The magnetization curve of a spin-½ Heisenberg strip with three sites and one pentagon per cell

Each cell n ∈ ℤ has spins aₙ, bₙ and cₙ of length ½ (ħ = 1), and

H = H₀ − h Sᶻ_total, with H₀ = Σₙ [aₙ·cₙ + bₙ·aₙ₊₁ + aₙ·aₙ₊₁ + cₙ·bₙ₊₁].

Bound M, the ground state's Sᶻ per cell, for h ≥ 0.

Bounds on energies, M and h are rounded outwards (lower ones down, upper ones up). Widths come from the printed bounds.

Let e(h) be the ground-state energy per cell. At h = 1.5, the translates of

K = 0.65 a₁·c₁ + 0.35 a₂·c₂ + 0.35 b₁·a₂ + 0.65 b₂·a₃ + 0.5 a₁·a₂ + 0.5 a₂·a₃ + c₁·b₂ − 0.45 aᶻ₁ − 0.6 aᶻ₂ − 0.45 aᶻ₃ − 0.2 bᶻ₁ − 1.3 bᶻ₂ − 1.3 cᶻ₁ − 0.2 cᶻ₂

add up to H. The lowest sectors of K begin at −1.894 for total Sᶻ = −½ (35 states), −1.976 for ½ (35), −1.984 for 3/2 (21) and −1.879 for 5/2 (7). So e(1.5) ≥ −1.984.

Below, L ≤ e comes in the same way from clusters of up to ten spins, with the best added operator that cancels between translates. These are separate certificates, which are not printed, and L(1.5) = −1.908 improves on the bound from K. A matrix-product state with ⟨H₀⟩ ≤ ε and magnetization m (both rounded safely) gives e ≤ U = ε − hm, rounded up. Reversing all spins shows that M ≥ 0 for h > 0. A ground state at h is a trial state at h′, so (h′ − h)M ≤ U(h) − L(h′), and the best h′ on each side gives the last column. A cluster certificate proves M = 1.5 for h > 3.187.

h | ε | m | U | L | proved M
0 | −1.3955 | 0 | −1.3955 | −1.44 | within ±0.20
0.25 | −1.376 | 0.0976 | −1.4004 | −1.453 | 0 to 0.32
0.5 | −1.3574 | 0.1666 | −1.4407 | −1.495 | 0.001 to 0.40
0.75 | −1.2706 | 0.3123 | −1.5048 | −1.559 | 0.10 to 0.51
1 | −1.0988 | 0.5 | −1.5988 | −1.637 | 0.20 to 0.62
1.25 | −1.0988 | 0.5 | −1.7238 | −1.756 | 0.34 to 0.74
1.5 | −0.819 | 0.7 | −1.869 | −1.908 | 0.46 to 1.06
1.75 | −0.3438 | 1.0059 | −2.1041 | −2.141 | 0.78 to 1.12
2 | −0.2504 | 1.0558 | −2.362 | −2.396 | 0.90 to 1.16
2.25 | −0.1486 | 1.1037 | −2.6319 | −2.66 | 0.98 to 1.22
2.5 | −0.0256 | 1.1554 | −2.9141 | −2.939 | 1.03 to 1.27
2.75 | 0.137 | 1.2172 | −3.2103 | −3.237 | 1.10 to 1.33
3 | 0.39 | 1.3049 | −3.5247 | −3.548 | 1.17 to 1.41
3.25 | 1 | 1.5 | −3.875 | −3.875 | 1.5

The trial states stay at m ≈ 1/2 (1/3 of saturation) from h = 1 to 1.25, but with U − L up to 0.0382 there, M is held only loosely. The trial state at h = 1 has, averaged over n, ⟨aᶻₙ⟩ = 0.068, ⟨bᶻₙ⟩ = 0.216, ⟨cᶻₙ⟩ = 0.216, ⟨aₙ·cₙ⟩ = −0.302, ⟨bₙ·aₙ₊₁⟩ = −0.302, ⟨aₙ·aₙ₊₁⟩ = −0.230 and ⟨cₙ·bₙ₊₁⟩ = −0.265.

At h = 1.25, the rows 1 and 1.5 give (−1.637 + 1.7238)/0.25 ≤ M ≤ (−1.7238 + 1.908)/0.25. That interval depends on the cluster (a run of sites in the order a₁, b₁, c₁, a₂, …) as follows. The row a₁…a₃ beats the −1.984 of K on the same cluster, because K has only simple weights and no other added operator.

best of up to three clusters of each length, by the sum of both L | L(1) | L(1.5) | M(1.25) | width, as a part of saturation | time
a₁…b₂ | −1.932 | −2.118 | 0 to 1.5 | 100% | 0.1 s
a₁…c₂ | −1.831 | −2.094 | 0 to 1.49 | 99% | 0.2 s
a₁…a₃ | −1.723 | −1.957 | 0.003 to 0.94 | 62% | 0.2 s
a₁…b₃ | −1.677 | −1.935 | 0.18 to 0.85 | 45% | 0.6 s
a₁…c₃ | −1.65 | −1.917 | 0.29 to 0.78 | 33% | 2 s
first table (up to 10 spins) | −1.637 | −1.908 | 0.34 to 0.74 | 27% | 13 s

The rounded table can't prove an exactly flat plateau, but it limits how wide one can be. A state of magnetization M has ⟨H₀⟩ ≥ L + hM for every row of the first table. To be a ground state it must lie at or below every trial energy, which is possible only between the fields listed here for chosen values of M.

M | ⟨H₀⟩ ≥ | lowest h | highest h
0 | −1.44 | 0 | (−1.3574 + 1.44)/0.1666 ≤ 0.50
1/2 | −1.131 | (−1.131 + 1.2706)/(0.5 − 0.3123) ≥ 0.74 | (−0.3438 + 1.131)/(1.0059 − 0.5) ≤ 1.56
1 | −0.391 | (−0.391 + 0.819)/(1 − 0.7) ≥ 1.42 | (−0.1486 + 0.391)/(1.1037 − 1) ≤ 2.34